A particle in a convex octagon

The vertices are A(0, 0), B(3, 0), C(6, 1), D(7, 3), E(7, 5), F(3, 6), G(1, 5) and H(0, 2). Bound the lowest eigenvalue λ of the continuum −∇² with hard walls.

Bounds are rounded outwards (lower ones down, upper ones up), and mean energies are rounded up. Gaps and errors come from the printed bounds.

Each side has a linear function d that vanishes on it, and a point's distance from it is d/|∇d|.

side | function | length | value at (3, 3) | length/distance
AB | d₁ = y | 3 | 3 | 1
BC | d₂ = 3y + 3 − x | √10 | 9 | 10/9
CD | d₃ = y + 11 − 2x | √5 | 8 | 5/8
DE | d₄ = 7 − x | 2 | 4 | 1/2
EF | d₅ = 27 − x − 4y | √17 | 12 | 17/12
FG | d₆ = x + 9 − 2y | √5 | 6 | 5/6
GH | d₇ = 3x + 2 − y | √10 | 8 | 5/4
HA | d₈ = x | 2 | 3 | 2/3

The area is S = 33, the perimeter P = 21.920, and the last column adds up to Q = 7.4028. As 6d₂ + d₅ + 7d₆ = 108, the inradius is R ≤ 108/(6√10 + √17 + 7√5) ≤ 2.788. With j = 2.4048255… the first zero of J₀, the classical inequalities for convex regions give:

name | inequality | bound
Hersch | λ ≥ (π/2R)² | 0.3174
Makai | λ ≥ (πP/4S)² | 0.2721
Faber–Krahn | λ ≥ πj²/S | 0.5505
Pólya–Szegő | λ ≤ j²Q/2S | 0.6487
Pólya | λ ≤ (πP/2S)² | 1.089

Next, |∇ψ|² = (1/18)(∂xψ − 3∂yψ)² + (8/9)(∂xψ)² + (1/18)(∂xψ + 3∂yψ)². The longest chords in these directions are (9/5)×(1, −3) (between F and (24/5, 3/5)), (20/3)×(1, 0) (between D and (1/3, 3)) and 2×(1, 3) (between F and (1, 0)). On a chord t×v, the squared derivative along v costs at least π²/t², so λ ≥ π²(25/1458 + 1/50 + 1/72) ≥ 0.5037.

Barta's bound is the infimum of −∇²φ/φ for a positive φ. With φ = d₁^0.6 d₂^0.4 d₃^0.5 d₄^0.5 d₅^0.7 d₆^0.4 d₇^0.7 d₈^0.3 that ratio is

0.24/d₁² + 2.4/d₂² + 1.25/d₃² + 0.25/d₄² + 3.57/d₅² + 1.2/d₆² + 2.1/d₇² + 0.21/d₈² − 1.44/(d₁d₂) − 0.6/(d₁d₃) + 3.36/(d₁d₅) + 0.96/(d₁d₆) + 0.84/(d₁d₇) − 2/(d₂d₃) − 0.4/(d₂d₄) + 6.16/(d₂d₅) + 2.24/(d₂d₆) + 3.36/(d₂d₇) + 0.24/(d₂d₈) − 1/(d₃d₄) + 1.4/(d₃d₅) + 1.6/(d₃d₆) + 4.9/(d₃d₇) + 0.6/(d₃d₈) − 0.7/(d₄d₅) + 0.4/(d₄d₆) + 2.1/(d₄d₇) + 0.3/(d₄d₈) − 3.92/(d₅d₆) − 0.98/(d₅d₇) + 0.42/(d₅d₈) − 2.8/(d₆d₇) − 0.24/(d₆d₈) − 1.26/(d₇d₈).

Exact Bernstein coefficients on 12 triangles show it to be at least 0.45. At (3.6, 3), where d = (3, 8.4, 6.8, 3.4, 11.4, 6.6, 9.8, 3.6), it is 0.4517. This bound is below Faber–Krahn's.

Crouzeix–Raviart elements prove λ₂ ≥ 1.28, so Temple's bound is mean − variance/(1.28 − mean). The trial states are d₁d₂d₃d₄d₅d₆d₇d₈ times a polynomial. The mean energy and variance below belong to the polynomial that is best for Temple, and Rayleigh's upper bound has its own.

degree | terms | mean | variance | Temple | Rayleigh | gap/Rayleigh | time
0 | 1 | 0.6752 | 0.34768 | 0.1003 | 0.6752 | 85% | 8 ms
1 | 3 | 0.6956 | 0.33567 | 0.1212 | 0.6718 | 82% | 10 ms
2 | 6 | 0.6634 | 0.29353 | 0.1873 | 0.6157 | 70% | 10 ms
4 | 15 | 0.6518 | 0.2349 | 0.2778 | 0.6001 | 54% | 20 ms
6 | 28 | 0.64342 | 0.180 | 0.3606 | 0.5957 | 39% | 40 ms
8 | 45 | 0.6389 | 0.1462 | 0.4108 | 0.5943 | 31% | 60 ms

Lehmann–Goerisch with 1056 quintic finite-element functions gives 0.5928279 ≤ λ ≤ 0.5928289. Measured from the latter, Temple's error at degree 8 is about 120 times Rayleigh's. At H, with 161.6°, ψ grows as r^1.11, but these polynomials as r².